A lower bound worked in full for FBN⁻, (4e, 4o)

The model geometry is linear, with these bond lengths in Å: B–N 1.27; B–F 1.36. H is the Coulomb Hamiltonian of 4 electrons in the 4 natural orbitals of a ¹A₁ CASSCF/def2-SVP solution, with 9 inner orbitals (7 a₁, 1 b₁, 1 b₂) kept full.

Orbitals (C2v labels; main atomic weights):
1 (b₁), 2 (b₂): π(B–N); N 2p 62%, B 2p 36%
3 (b₁), 4 (b₂): π*(B–N); B 2p 56%, N 2p 37%

With E_pq = Σ_σ a†_pσ a_qσ, and leaving out the constant energy of the nuclei and inner orbitals, H = Σ h_pq E_pq + ½ Σ (pq|rs)(E_pq E_rs − δ_qr E_ps). The integrals below, rounded to whole millihartrees (mEh), define this finite model, whose lower bounds say nothing about the continuum. Those not related to them by permutation symmetry are zero.
h₁₁ = −1470, h₂₂ = −1470, h₃₃ = −1044, h₄₄ = −1044, h₁₃ = 275, h₂₄ = 275
(11|11) = 492, (22|22) = 492, (33|33) = 500, (44|44) = 500, (11|22) = 451, (11|33) = 480, (11|44) = 445, (22|33) = 445, (22|44) = 480, (33|44) = 461
(12|12) = 21, (13|13) = 140, (14|14) = 13, (23|23) = 13, (24|24) = 140, (34|34) = 20
(11|13) = −101, (11|24) = −89, (12|14) = −6, (12|23) = −6, (12|34) = 18, (13|22) = −89, (13|24) = 113, (13|33) = −91, (13|44) = −81, (14|23) = 13, (14|34) = −5, (22|24) = −101, (23|34) = −5, (24|33) = −81, (24|44) = −91

Enclose its lowest singlet energy E by a trial state and a certificate short enough to check.

Energy bounds are rounded outwards (lower ones down, upper ones up), and floors on eigenvalues and the certificate's constant are rounded down. Gaps come from the printed energies.

The determinant Φ with occupations |2200⟩ has E₀ = 2h₁₁ + 2h₂₂ + (11|11) + (22|22) + 4(11|22) − 2(12|12) = −3134. These orthogonal functions have its spin:
E₃₁E₄₂Φ, with squared norm 4 and coupling to Φ 4(13|24) − 2(14|23) = 426
E₃₁²Φ/2, with coupling to Φ (13|13) = 140, lies −2h₁₁ + 2h₃₃ − (11|11) + (33|33) − 4(11|22) + 4(22|33) + 2(12|12) − 2(23|23) = 852 above it
E₄₂²Φ/2, with coupling to Φ (24|24) = 140
E₃₁²E₄₂²Φ/4, with coupling to Φ 0
On Φ and these, H − E₀ has the lower triangle [0; 426, 4458; 140, 416, 852; 140, 416, 0, 852; 0, 426, 140, 140, 1762]. The coefficients 1, −0.07, −0.13, −0.13, 0.04 give E ≤ −3134 − 69.1342/1.055 ≤ −3199.53. Full CI, which is numerically exact, gives E ≤ −3201.210, so the correlation energy E₀ − E is 67.210 mEh.

On 4 electrons, H is a sum over pairs of K = (h + h′)/3 + v, where h and h′ act on the pair's two electrons and v is their repulsion. A singlet has on average 3 singlet and 3 triplet pairs. Each costs at least K's lowest eigenvalue for its spin (the D condition). The normalized pair 11 has 2×(−1470)/3 + 492 = −488.0, and 12 has (−1470 − 1470)/3 + 451 ± 21. Here are K's blocks, as rounded lower triangles, each with a floor on its eigenvalues that was proved by exact elimination.
Singlet 11, 13, 22, 24, 33, 44: [−488.0; −13.2, −218.0; 21.0, −8.5, −488.0; −8.5, 31.0, −13.2, −218.0; 140.0, 0.9, 13.0, −7.1, −196.0; 13.0, −7.1, 140.0, 0.9, 20.0, −196.0] ≥ −556.6
Singlet 12, 14, 23, 34: [−508.0; −3.3, −380.0; −3.3, 131.0, −380.0; 126.0, 5.7, 5.7, −215.0] ≥ −555.0
Triplet 12, 14, 23, 34: [−550.0; 8.7, −406.0; −8.7, −95.0, −406.0; 100.0, 15.7, −15.7, −255.0] ≥ −580.9
Triplet 13, 24: [−498.0; 5.0, −498.0] ≥ −503.0
So E ≥ −3×556.6 − 3×580.9 = −3412.5, a gap of 314% of the correlation energy.

Holes give the Q condition. The full shell has the Fock elements F₁₁ = −1470 + 492 + 2×451 − 21 + 2×480 − 140 + 2×445 − 13 = 1600, F₂₂ = −1470 + 492 + 2×451 − 21 + 2×445 − 13 + 2×480 − 140 = 1600, F₃₃ = −1044 + 500 + 2×480 − 140 + 2×445 − 13 + 2×461 − 20 = 2055, F₄₄ = −1044 + 500 + 2×445 − 13 + 2×480 − 140 + 2×461 − 20 = 2055, F₁₃ = −246 and F₂₄ = −246, and the energy tr(h + F) = 2282. Its 4 holes have −F for h and the same repulsion, and form 3 singlet and 3 triplet pairs.
Singlet 11, 13, 22, 24, 33, 44: [−574.7; −26.9, −598.3; 21.0, −8.5, −574.7; −8.5, 31.0, −26.9, −598.3; 140.0, −12.7, 13.0, −7.1, −870.0; 13.0, −7.1, 140.0, −12.7, 20.0, −870.0] ≥ −937.3
Singlet 12, 14, 23, 34: [−594.7; −13.0, −760.3; −13.0, 131.0, −760.3; 126.0, −4.0, −4.0, −889.0] ≥ −935.6
Triplet 12, 14, 23, 34: [−636.7; −1.0, −786.3; 1.0, −95.0, −786.3; 100.0, 6.0, −6.0, −929.0] ≥ −960.3
Triplet 13, 24: [−878.3; 5.0, −878.3] ≥ −883.4
So E ≥ 2282 − 3×937.3 − 3×960.3 = −3410.8, a gap of 312%.

Subtracting squares first does better. Let γ_pq = ⟨E_pq⟩ and Γ_pq,rs = Σ_στ ⟨a†_pσ a†_qτ a_sτ a_rσ⟩ = Γ_qp,sr = Γ_rs,pq in a real state, so that ⟨H⟩ = Σ h_pq γ_pq + ½ Σ (pr|qs) Γ_pq,rs. ‖B‖² is ⟨B†B⟩ summed over any spin components, and P†_pq = a†_p↑a†_q↓ + a†_q↑a†_p↓ (one term if p = q).
s₁ = ‖E₁₃ + 0.99E₂₄ + 0.28E₃₁ + 0.28E₄₂‖² = 0.0784γ₁₁ + 0.0784γ₂₂ + γ₃₃ + 0.9801γ₄₄ + 1.0784Γ₁₃,₃₁ + 1.0585Γ₂₄,₄₂ + 0.56Γ₁₁,₃₃ + 1.1144Γ₁₂,₃₄ + 2.1368Γ₁₄,₃₂ + 0.5544Γ₂₂,₄₄
s₂ = ‖E₁₄ + 0.72E₂₃ − 0.66E₃₄ − 0.45E₁₂‖² = 0.2025γ₂₂ + 0.5184γ₃₃ + 1.4356γ₄₄ − 0.9γ₂₄ + 0.2025Γ₁₂,₂₁ + Γ₁₄,₄₁ + 0.5184Γ₂₃,₃₂ + 0.4356Γ₃₄,₄₃ − 0.9Γ₁₂,₄₁ − 0.648Γ₁₃,₂₂ + 1.44Γ₁₃,₄₂ + 0.594Γ₁₄,₂₃ − 1.32Γ₁₄,₄₃ − 0.9504Γ₂₄,₃₃
s₃ = ‖P†₂₂ + 0.23P†₁₁ + 0.17P†₄₄ + 0.06P†₃₃‖² = 1.0854 − 0.0529γ₁₁ − γ₂₂ − 0.0036γ₃₃ − 0.0289γ₄₄ + 0.02645Γ₁₁,₁₁ + 0.5Γ₂₂,₂₂ + 0.0018Γ₃₃,₃₃ + 0.01445Γ₄₄,₄₄ + 0.23Γ₁₁,₂₂ + 0.0138Γ₁₁,₃₃ + 0.0391Γ₁₁,₄₄ + 0.06Γ₂₂,₃₃ + 0.17Γ₂₂,₄₄ + 0.0102Γ₃₃,₄₄
s₄ = ‖P†₁₂ − 0.57P†₂₃ + 0.48P†₁₄ + 0.15P†₃₄‖² = 3.1556 − 1.2304γ₁₁ − 1.3249γ₂₂ − 0.3474γ₃₃ − 0.2529γ₄₄ + 0.996γ₁₃ − 0.789γ₂₄ + Γ₁₂,₁₂ + Γ₁₂,₂₁ + 0.2304Γ₁₄,₁₄ + 0.2304Γ₁₄,₄₁ + 0.3249Γ₂₃,₂₃ + 0.3249Γ₂₃,₃₂ + 0.0225Γ₃₄,₃₄ + 0.0225Γ₃₄,₄₃ + 0.96Γ₁₂,₁₄ − 1.14Γ₁₂,₂₃ − 1.14Γ₁₂,₃₂ + 0.3Γ₁₂,₃₄ + 0.96Γ₁₂,₄₁ + 0.3Γ₁₂,₄₃ − 0.5472Γ₁₄,₂₃ − 0.5472Γ₁₄,₃₂ + 0.144Γ₁₄,₃₄ + 0.144Γ₁₄,₄₃ − 0.171Γ₂₃,₃₄ − 0.171Γ₂₃,₄₃
s₅ = ‖P†₁₁ − 0.24P†₁₃ + 0.14P†₃₃‖² = 1.1348 − 1.0576γ₁₁ − 0.0772γ₃₃ + 0.5472γ₁₃ + 0.5Γ₁₁,₁₁ + 0.0576Γ₁₃,₁₃ + 0.0576Γ₁₃,₃₁ + 0.0098Γ₃₃,₃₃ − 0.48Γ₁₁,₁₃ + 0.14Γ₁₁,₃₃ − 0.0672Γ₁₃,₃₃
s₆ = ‖P†₂₃ + 0.73P†₁₂ − 0.39P†₁₄ + 0.14P†₃₄‖² = 3.4092 − 0.685γ₁₁ − 1.5329γ₂₂ − 1.0196γ₃₃ − 0.1717γ₄₄ − 1.3508γ₁₃ + 0.2894γ₂₄ + 0.5329Γ₁₂,₁₂ + 0.5329Γ₁₂,₂₁ + 0.1521Γ₁₄,₁₄ + 0.1521Γ₁₄,₄₁ + Γ₂₃,₂₃ + Γ₂₃,₃₂ + 0.0196Γ₃₄,₃₄ + 0.0196Γ₃₄,₄₃ − 0.5694Γ₁₂,₁₄ + 1.46Γ₁₂,₂₃ + 1.46Γ₁₂,₃₂ + 0.2044Γ₁₂,₃₄ − 0.5694Γ₁₂,₄₁ + 0.2044Γ₁₂,₄₃ − 0.78Γ₁₄,₂₃ − 0.78Γ₁₄,₃₂ − 0.1092Γ₁₄,₃₄ − 0.1092Γ₁₄,₄₃ + 0.28Γ₂₃,₃₄ + 0.28Γ₂₃,₄₃
s₇ = ‖E₂₃ + 0.54E₃₄ + 0.39E₁₂ − 0.19E₁₄‖² = 0.1521γ₂₂ + γ₃₃ + 0.3277γ₄₄ − 0.1482γ₂₄ + 0.1521Γ₁₂,₂₁ + 0.0361Γ₁₄,₄₁ + Γ₂₃,₃₂ + 0.2916Γ₃₄,₄₃ − 0.1482Γ₁₂,₄₁ + 0.78Γ₁₃,₂₂ − 0.38Γ₁₃,₄₂ + 0.4212Γ₁₄,₂₃ − 0.2052Γ₁₄,₄₃ + 1.08Γ₂₄,₃₃
s₈ = ‖E₂₄ − 0.99E₁₃ + 0.01E₄₂‖² = 0.0001γ₂₂ + 0.9801γ₃₃ + γ₄₄ + 0.9801Γ₁₃,₃₁ + 1.0001Γ₂₄,₄₂ − 0.0198Γ₁₂,₃₄ − 1.98Γ₁₄,₃₂ + 0.02Γ₂₂,₄₄
s₉ = ‖E₁₄ − 0.62E₂₁‖² = 0.3844γ₁₁ + γ₄₄ + 0.3844Γ₁₂,₂₁ + Γ₁₄,₄₁ − 1.24Γ₁₁,₂₄
s₁₀ = ‖P†₁₁ − 0.24P†₂₂ + 0.14P†₃₃ + 0.01P†₄₄‖² = 1.0773 − γ₁₁ − 0.0576γ₂₂ − 0.0196γ₃₃ − 0.0001γ₄₄ + 0.5Γ₁₁,₁₁ + 0.0288Γ₂₂,₂₂ + 0.0098Γ₃₃,₃₃ + 0.00005Γ₄₄,₄₄ − 0.24Γ₁₁,₂₂ + 0.14Γ₁₁,₃₃ + 0.01Γ₁₁,₄₄ − 0.0336Γ₂₂,₃₃ − 0.0024Γ₂₂,₄₄ + 0.0014Γ₃₃,₄₄

In ⟨H⟩ − 178.6s₁ − 40s₂ − 130s₃ − 35s₄ − 63s₅ − 18s₆ − 21s₇ − 47.6s₈ − 11.3s₉ − 44s₁₀, these coefficients change:
constant: −1.0854×130 − 3.1556×35 − 1.1348×63 − 3.4092×18 − 1.0773×44 ≥ −431.81
γ₁₁: −1470 − 0.0784×178.6 + 0.0529×130 + 1.2304×35 + 1.0576×63 + 0.685×18 − 0.3844×11.3 + 44 ≈ −1315.45
γ₂₂: −1470 − 0.0784×178.6 − 0.2025×40 + 130 + 1.3249×35 + 1.5329×18 − 0.1521×21 − 0.0001×47.6 + 0.0576×44 ≈ −1288.8
γ₃₃: −1044 − 178.6 − 0.5184×40 + 0.0036×130 + 0.3474×35 + 0.0772×63 + 1.0196×18 − 21 − 0.9801×47.6 + 0.0196×44 ≈ −1274.28
γ₄₄: −1044 − 0.9801×178.6 − 1.4356×40 + 0.0289×130 + 0.2529×35 + 0.1717×18 − 0.3277×21 − 47.6 − 11.3 + 0.0001×44 ≈ −1326.55
γ₁₃: 550 − 0.996×35 − 0.5472×63 + 1.3508×18 ≈ 504.98
γ₂₄: 550 + 0.9×40 + 0.789×35 − 0.2894×18 + 0.1482×21 ≈ 611.52
Γ₁₁,₁₁: 246 − 0.02645×130 − 0.5×63 − 0.5×44 ≈ 189.06
Γ₁₂,₁₂: 451 − 35 − 0.5329×18 ≈ 406.41
Γ₁₂,₂₁: 21 − 0.2025×40 − 35 − 0.5329×18 − 0.1521×21 − 0.3844×11.3 ≈ −39.23
Γ₁₃,₁₃: 480 − 0.0576×63 ≈ 476.37
Γ₁₃,₃₁: 140 − 1.0784×178.6 − 0.0576×63 − 0.9801×47.6 ≈ −102.88
Γ₁₄,₁₄: 445 − 0.2304×35 − 0.1521×18 ≈ 434.2
Γ₁₄,₄₁: 13 − 40 − 0.2304×35 − 0.1521×18 − 0.0361×21 − 11.3 ≈ −49.86
Γ₂₂,₂₂: 246 − 0.5×130 − 0.0288×44 ≈ 179.73
Γ₂₃,₂₃: 445 − 0.3249×35 − 18 ≈ 415.63
Γ₂₃,₃₂: 13 − 0.5184×40 − 0.3249×35 − 18 − 21 ≈ −58.11
Γ₂₄,₄₂: 140 − 1.0585×178.6 − 1.0001×47.6 ≈ −96.65
Γ₃₃,₃₃: 250 − 0.0018×130 − 0.0098×63 − 0.0098×44 ≈ 248.72
Γ₃₄,₃₄: 461 − 0.0225×35 − 0.0196×18 ≈ 459.86
Γ₃₄,₄₃: 20 − 0.4356×40 − 0.0225×35 − 0.0196×18 − 0.2916×21 ≈ −4.69
Γ₄₄,₄₄: 250 − 0.01445×130 − 0.00005×44 ≈ 248.12
Γ₁₁,₁₃: −202 + 0.48×63 = −171.76
Γ₁₁,₂₂: 21 − 0.23×130 + 0.24×44 = 1.66
Γ₁₁,₂₄: −12 + 1.24×11.3 ≈ 2.01
Γ₁₁,₃₃: 140 − 0.56×178.6 − 0.0138×130 − 0.14×63 − 0.14×44 = 23.21
Γ₁₁,₄₄: 13 − 0.0391×130 − 0.01×44 ≈ 7.48
Γ₁₂,₁₄: −178 − 0.96×35 + 0.5694×18 ≈ −201.35
Γ₁₂,₂₃: −12 + 1.14×35 − 1.46×18 = 1.62
Γ₁₂,₃₂: −178 + 1.14×35 − 1.46×18 = −164.38
Γ₁₂,₃₄: 226 − 1.1144×178.6 − 0.3×35 − 0.2044×18 + 0.0198×47.6 ≈ 13.73
Γ₁₂,₄₁: −12 + 0.9×40 − 0.96×35 + 0.5694×18 + 0.1482×21 ≈ 3.76
Γ₁₂,₄₃: 26 − 0.3×35 − 0.2044×18 ≈ 11.82
Γ₁₃,₂₂: −12 + 0.648×40 − 0.78×21 = −2.46
Γ₁₃,₃₃: −182 + 0.0672×63 ≈ −177.77
Γ₁₃,₄₂: 26 − 1.44×40 + 0.38×21 = −23.62
Γ₁₄,₂₃: 36 − 0.594×40 + 0.5472×35 + 0.78×18 − 0.4212×21 ≈ 36.59
Γ₁₄,₃₂: 226 − 2.1368×178.6 + 0.5472×35 + 0.78×18 + 1.98×47.6 ≈ −28.19
Γ₁₄,₃₄: −162 − 0.144×35 + 0.1092×18 ≈ −165.07
Γ₁₄,₄₃: −10 + 1.32×40 − 0.144×35 + 0.1092×18 + 0.2052×21 ≈ 44.03
Γ₂₂,₃₃: 13 − 0.06×130 + 0.0336×44 ≈ 6.68
Γ₂₂,₄₄: 140 − 0.5544×178.6 − 0.17×130 − 0.02×47.6 + 0.0024×44 ≈ 18.04
Γ₂₃,₃₄: −10 + 0.171×35 − 0.28×18 ≈ −9.06
Γ₂₃,₄₃: −162 + 0.171×35 − 0.28×18 ≈ −161.06
Γ₂₄,₃₃: −10 + 0.9504×40 − 1.08×21 ≈ 5.34
Γ₃₃,₄₄: 20 − 0.0102×130 − 0.0014×44 ≈ 18.61
Sharing each, unrounded, among its equal moments gives new integrals, and a new K.
Singlet 11, 13, 22, 24, 33, 44: [−498.84; −2.43, −489.76; 1.66, −1.74, −499.74; 1.42, 6.19, 1.30, −488.44; 23.21, −6.67, 6.68, 3.77, −352.09; 7.48, −7.07, 18.04, 15.44, 18.61, −388.13] ≥ −502.83
Singlet 12, 14, 23, 34: [−500.91; 3.12, −496.33; 2.78, 4.20, −496.84; 12.78, 23.64, 16.86, −411.77] ≥ −502.85
Triplet 12, 14, 23, 34: [−422.45; −0.64, −396.61; −1.16, 32.39, −380.63; 0.96, −20.39, −25.92, −402.40] ≥ −422.58
Triplet 13, 24: [−283.99; 29.81, −295.13] ≥ −319.89
So E ≥ −431.81 − 3×502.85 − 3×422.58 = −3208.10, a gap of 10%, and with the short trial state −3208.10 ≤ E ≤ −3199.53.

What each square buys, with the weights optimized afresh each time:
square | E ≥ with those up to it | E ≥ with all but it
s₁ | −3266.0 | −3389.8
s₂ | −3261.2 | −3230.3
s₃ | −3255.0 | −3247.8
s₄ | −3243.5 | −3236.9
s₅ | −3220.8 | −3227.8
s₆ | −3215.1 | −3215.3
s₇ | −3213.2 | −3212.6
s₈ | −3212.3 | −3212.6
s₉ | −3210.4 | −3210.9
s₁₀ | −3207.6 | −3210.4

A semidefinite program over all squares of aa, a†a† and a†a (DQG) certifies −3203.189 (a gap of 2.9%, in 0.02 s). Adding T1 and T2′, the sums of two squares of cubic operators whose three-electron terms cancel, gives −3201.787 (a gap of 0.86%, in 0.04 s).